A band-filling lower bound for the attractive Hubbard model on the Kekulé honeycomb lattice at n = 5/12

Spin-½ electrons move on an infinite two-dimensional lattice with sites A, B, C, D, E and F in each cell. Each cell's bonds, with the far end's cell offset in brackets, are of two types:
  α (in hexagons): A–B, A–F, B–C, C–D, D–E, E–F, with t = 1
  β (between hexagons): A–D(1,0), B–E(0,1), F–C(1,−1), with t = 0.8
Each site has three bonds.

  H = −Σ_bonds t T_ij + Σ_sites U d_i,

with T_ij = Σ_σ (c†_iσ c_jσ + h.c.), n_i = n_i↑ + n_i↓ and d_i = n_i↑ n_i↓. Here U = −3. There are n = 5/12 electrons per site, or 5/2 per cell, and e is the ground-state energy per site. How well does Pauli's principle for the Hubbard operators bound e?

Bounds are rounded outwards (lower ones down, upper ones up). Gaps and percentages come from the printed numbers.

All sites are equivalent, so a ground state averaged over lattice symmetries and spin rotations has ⟨n_iσ⟩ = 5/24. Split c_σ into ξ_σ = c_σ(1 − n_−σ) and η_σ = c_σ n_−σ. Their mean anticommutators are 19/24 and 5/24, with no cross term. On a site Σ_σ η†η = 2d and ξ†η = 0, so for any μ and λ, H − μN is a quadratic form in (ξ, η). Each level ε of the hopping matrix gives it the block [[ε − μ, ε − λ], [ε − λ, ε − μ − 1.5]]. Since 0 ≤ A†A ≤ {A, A†} for any sum A of these operators, the matching block of occupations lies between 0 and diag(19/24, 5/24). Its least energy f is the sum of the negative eigenvalues of that diagonal matrix times the form's block. They solve E² − τE + D = 0, with τ the product's trace and D its determinant. With both spins,
  e ≥ (5/12)μ + 2 avg f(ε),
where avg is the mean over the levels.

At wave vector k the levels solve ε⁶ − 7.92ε⁴ + (14.0688 − 4.48 cos k₁ − 4.48 cos k₂ − 4.48 cos(k₁ − k₂))ε² − 8.230144 + 4.0192 cos k₁ + 4.0192 cos k₂ − 1.28 cos(k₁ + k₂) + 4.0192 cos(k₁ − k₂) − 1.28 cos(2k₁ − k₂) − 1.28 cos(k₁ − 2k₂) = 0. Let w sum the products of t over the walks of j steps from A to each site. By j:
    1: 1 on B, F; 0.8 on D(1,0). Σw² = 2.64.
    2: 2.64 on A; 1 on C, E; 0.8 on E(0,1), C(1,−1), C(1,0), E(1,0). Σw² = 11.5296.
    3: 4.28 on B, F; 3.712 on D(1,0); 2 on D; 1.44 on F(0,1), B(1,−1); 0.8 on F(−1,1), B(0,−1), D(0,1), D(1,−1), B(1,0), F(1,0). Σw² = 62.402944.
    4: 11.5296 on A; 6.92 on C, E; 5.664 on E(0,1), C(1,−1), C(1,0), E(1,0); 1.6 on A(−1,0), A(1,0); 1.44 on A(−1,1), A(0,−1), A(0,1), A(1,−1); 0.8 on E(−1,1), C(0,−1), C(0,1), E(1,−1); 0.64 on E(1,1), C(2,−1). Σw² ≈ 373.82.
The moment M_j = avg ε^j is (−1)^j w at the start, and M_2j = Σw². So M_2 = 2.64, M_4 = 11.5296, M_6 = 62.402944 and M_8 ≈ 373.82, and odd ones vanish. Numbers marked ≈ are rounded from exact fractions, which the later steps use.

A site's |t| add up to 2.8, so x = ε/2.8 lies in [−1, 1], and any polynomial p(x) ≤ f there gives a bound. It suffices that p ≤ 0, p ≤ τ and p² − τp + D ≥ 0, which exact root isolation confirms. The mean of x^j is M_j/2.8^j, shown rounded where it is long.
  μ = −2.7, λ = −1.8: τ = ε + 2.3875, D = (19/384)ε, p = −0.353x² + 0.238x − 0.041, and −1.125 + 2(−0.041 − 0.353 × 33/98) gives e ≥ −1.4448.
  μ = −2.1, λ = −1.3: τ = ε + 1.7875, D = (19/1152)ε − 817/11520, p = −0.426x⁴ + 0.535x³ − 0.158x² + 0.041x − 0.044, and −0.875 + 2(−0.044 − 0.158 × 33/98 − 0.426 × 0.18758) gives e ≥ −1.2293.
  μ = −2.1, λ = −1.2: τ = ε + 1.7875, D = (19/384)ε − 19/640, p = 0.415x⁶ − 0.044x⁵ − 0.91x⁴ + 0.595x³ − 0.073x² + 0.045x − 0.029, and −0.875 + 2(−0.029 − 0.073 × 33/98 − 0.91 × 0.18758 + 0.415 × 0.12950) gives e ≥ −1.2161.
For the last, with each entry rounded from its exact value:
ε | τ | D | roots | f | p
−2.8 | −1.013 | −0.168 | −1.158, 0.145 | −1.158 | −1.193
−2.1 | −0.313 | −0.134 | −0.554, 0.241 | −0.554 | −0.558
−1.4 | 0.388 | −0.099 | −0.176, 0.563 | −0.176 | −0.193
−0.7 | 1.088 | −0.064 | −0.056, 1.144 | −0.056 | −0.058
0 | 1.788 | −0.030 | −0.016, 1.804 | −0.016 | −0.029
0.7 | 2.488 | 0.005 | 0.002, 2.486 | 0 | −0.017
1.4 | 3.188 | 0.040 | 0.012, 3.175 | 0 | −0.002
2.1 | 3.888 | 0.074 | 0.019, 3.868 | 0 | −0.010
2.8 | 4.588 | 0.109 | 0.024, 4.564 | 0 | −0.001

Upper bounds come from trial states. Uncorrelated sites, filled at random so as to minimize just the on-site terms, have energy −0.625. A BCS state (on-site pair amplitudes up to 0.26) gives e ≤ −1.0897. Separate strips holding 8/9 of the bonds, in matrix-product states of bond dimension 120, give e ≤ −1.0889. A gap is the distance from a lower bound to −1.0897, relative to the energy −0.625 + 1.0897 = 0.4647 gained over the uncorrelated sites.

Higher degrees use longer walks:
highest degree allowed | μ | λ | lower bound | gap | seconds
2 | −2.7 | −1.8 | −1.4448 | 76% | 0.2
4 | −2.1 | −1.3 | −1.2293 | 30% | 0.1
6 | −2.1 | −1.2 | −1.2161 | 27% | 0.1
8 | −2.11 | −1.25 | −1.1988 | 23% | 0.1
12 | −2.07 | −1.22 | −1.1959 | 23% | 0.2
16 | −2.06 | −1.21 | −1.1952 | 23% | 0.4
24 | −2.07 | −1.21 | −1.1949 | 23% | 0.6

Bounding the two parts of H separately gives −0.9061 for the free band (at degree 24) and −0.625 for the on-site term, or −1.5311 together, a gap of 95%. The table's last row closes 76% of that. With λ = μ, so that no multiple of ξ†η = 0 is added to H − μ Σ c†c, degree 24 gives −1.4458 in place of −1.1949.

Anderson's bound instead spreads one cell of H − μN over equivalent terms of an operator h on the sites A00 B00 C00 D01 E01 F01, numbered from 1, and takes its lowest level over all particle numbers. Sites are named by position, so B10 is site B of cell (1,0). The best weights, at μ = −2.67, round to
  h = −6(T_12 + T_23 + T_45 + T_56)/4 − 2.4 T_25 − 3.19(d_1 + d_3 + d_4 + d_6)/4 − 14.81(d_2 + d_5)/2 + 3.73(n_1 + n_3 + n_4 + n_6)/4 + 12.29(n_2 + n_5)/2.
With 0, 1, 2, … electrons the lowest levels are about 0.00, −0.21, −1.079, −0.92, −1.076, −0.40, −0.18, 0.51, 0.74, 3.74, 5.41, 11.22, 14.04. The proved minimum gives e ≥ [−1.0787 − 2.67 × 2.5]/6 ≥ −1.2923. A separate certificate, not shown, has less rounded coefficients, and its own minimum over all particle numbers gives −1.2922.
Below, U varies, and new upper bounds are from mean-field states.
U | separate parts | degree 24 | cluster | upper bound
−0.75 | −1.0623 | −0.9526 | −1.1270 | −0.9335
−1.5 | −1.2186 | −1.0191 | −1.1728 | −0.9685
−3 | −1.5311 | −1.1949 | −1.2922 | −1.0897
−6 | −2.1561 | −1.6411 | −1.6556 | −1.5221
−12 | −3.4061 | −2.7172 | −2.6997 | −2.6427
The cluster beats the degree-24 bound at U = −12.

Result: −1.1949 ≤ e ≤ −1.0897, a gap of 23%. The lower bound comes from band filling at degree 24, by a separate certificate that is not shown.